Heat-bath dynamics of the antiferromagnetic Ising chain in a field

Each site of an infinite chain has a spin + or −. A configuration's weight has a factor 1/4 for each pair of equal neighbours and 4 for each + spin. At rate 1 each site is redrawn given all the others. Bound the generator's gap Δ in equilibrium.

All bounds are rounded outwards (lower ones down, upper ones up). The percentage width comes from the printed bounds, as does the percentage after “at least”, which is rounded down.

Minus the generator is H = Σhᵢ, with projectors hᵢ = 1 − (conditional average over site i). In each context, with a dot for that site, the odds of +:− are
1:4 in +·+
4:1 in +·− −·+
64:1 in −·−

Path coupling gives Δ ≥ κ if a one-site difference between two copies always heals faster, by κ, than it spreads. It spreads to a neighbour at the difference of that neighbour's two flip rates. The worst contexts, one for each net rate:
context | healing rate | spreading rates at offsets −1,1 | net
−+·+− | 1 | 12/65, 12/65 | 41/65
++·+− | 1 | 3/5, 12/65 | 14/65
++·++ | 1 | 3/5, 3/5 | −1/5
So it fails.

H² is H plus anticommutators, and only nearby ones can be negative. They obey {hᵢ,hⱼ} ≥ −c(hᵢ + hⱼ), with c the largest canonical correlation below 1 between the two sites, given the rest. The leading cases, one for each nonzero value:
context | joint weights | c²
+··+ | [[1,4], [4,1]] | 15²/(5·5·5·5) = 9/25
+··− | [[16,4], [64,1]] | 240²/(20·65·80·5) = 36/325
−··− | [[256,64], [64,1]] | 3840²/(320·65·320·65) = 0.0341
So c ≤ 3/5: H² ≥ (1 − 2c)H has coefficient −1/5 and fails.

The transfer matrix on +, − is [[4,4], [16,1]]/4. From 4x² − 5x − 15 = 0 its top eigenvalue is (5 + √265)/8, with left vector (1, 0.4150) and right (1, 1.660). Unrounded, these give P(++) = 0.223, P(+−) = 0.370, P(−+) = 0.370, P(−−) = 0.0383, which add up to 1 before rounding.

Upper bounds. A test function Σₓe^(ikx)uₓ gives Δ ≤ f/S, its Dirichlet form over its variance, per site. Below, [w] is 1 where the string w occurs and 0 elsewhere. For u = spin at k = π, f sums probability × rate × |change|² over one direction of each move that contributes: +(−→+)+ 0.335 × 1/5 × 4; +(−→+)− 0.0347 × 4/5 × 4; −(−→+)+ 0.0347 × 4/5 × 4; −(−→+)− 0.00360 × 64/65 × 4. S is the Fourier sum of the covariances at all distances, and both come from unrounded values. The best few distinct bounds from each length of string, with k the best multiple of π/2 or π/3 for each u:
u | mean | covariance at distance 0, 1, … | k | S | f | Δ ≤
spin | 0.184 | 0.966, −0.512, 0.271 | π | 3.145 | 0.5043 | 0.161
[++] | 0.223 | 0.173, 0.0341, −0.0181 | 2π/3 | 0.1758 | 0.1225 | 0.697
[+−] | 0.370 | 0.233, −0.137, 0.0724 | π | 0.814 | 0.182 | 0.224
[+−+] | 0.335 | 0.223, −0.112, 0.0772 | π | 0.775 | 0.130 | 0.168
[−+−] | 0.231 | 0.177, −0.0532, 0.0772 | π | 0.612 | 0.174 | 0.285
[+−+−] | 0.209 | 0.165, −0.0436, 0.0745, −0.0436 | π | 0.5873 | 0.1849 | 0.315
Optimizing u on 2, 3, 4, 7, 9 sites (2, 4, 8, 64, 256 parameters, 0.5 s) gives Δ ≤ 0.1604, 0.15545, 0.155324, 0.155307, 0.155307 at k = π.

Lower bounds. Let εₘ be the least nonzero level of m consecutive terms with the worst fixed boundary. Terms more than 1 apart commute, so their products are ≥ 0, and ‖h‖ ≤ 1. Squaring the block and adding its translates, as Knabe did, then gives Δ ≥ (mεₘ − 1)/(m − 1). Gosset and Mozgunov's weights j(m + 1 − j) on the terms give (75/77)(ε₈ − 1/15) at m = 8. A semidefinite program also finds a γ for which H² − γH splits into positive m-term pieces and positive distant products, so Δ ≥ γ.
m | largest matrix | εₘ ≥ | that boundary | Knabe | Gosset–Mozgunov | unknowns in the program | γ | seconds
2 | 4 | 2/5 | +…+ | none | none | 4 | 0.0804 | 0.02
3 | 8 | 0.3225 | +…+ | none | 1/32 | 24 | 0.142 | 0.03
4 | 16 | 0.2641 | +…+ | 0.0188 | 0.0763 | 112 | 0.1541 | 0.04
5 | 32 | 0.2374 | +…+ | 0.0467 | 0.103 | 480 | 0.15494 | 0.1
6 | 64 | 0.2163 | +…+ | 0.0595 | 0.1132 | 1984 | 0.15514 | 2
7 | 128 | 0.2039 | +…+ | 0.0712 | 0.120 | 8064 | 0.155253 | 95
8 | 256 | 0.1941 | +…+ | 0.0789 | 0.124 | – | not run | 0.2

So 0.155253 ≤ Δ ≤ 0.155307, a width of 0.035% of the upper bound. The level ε₈ exceeds Δ by at least 24%.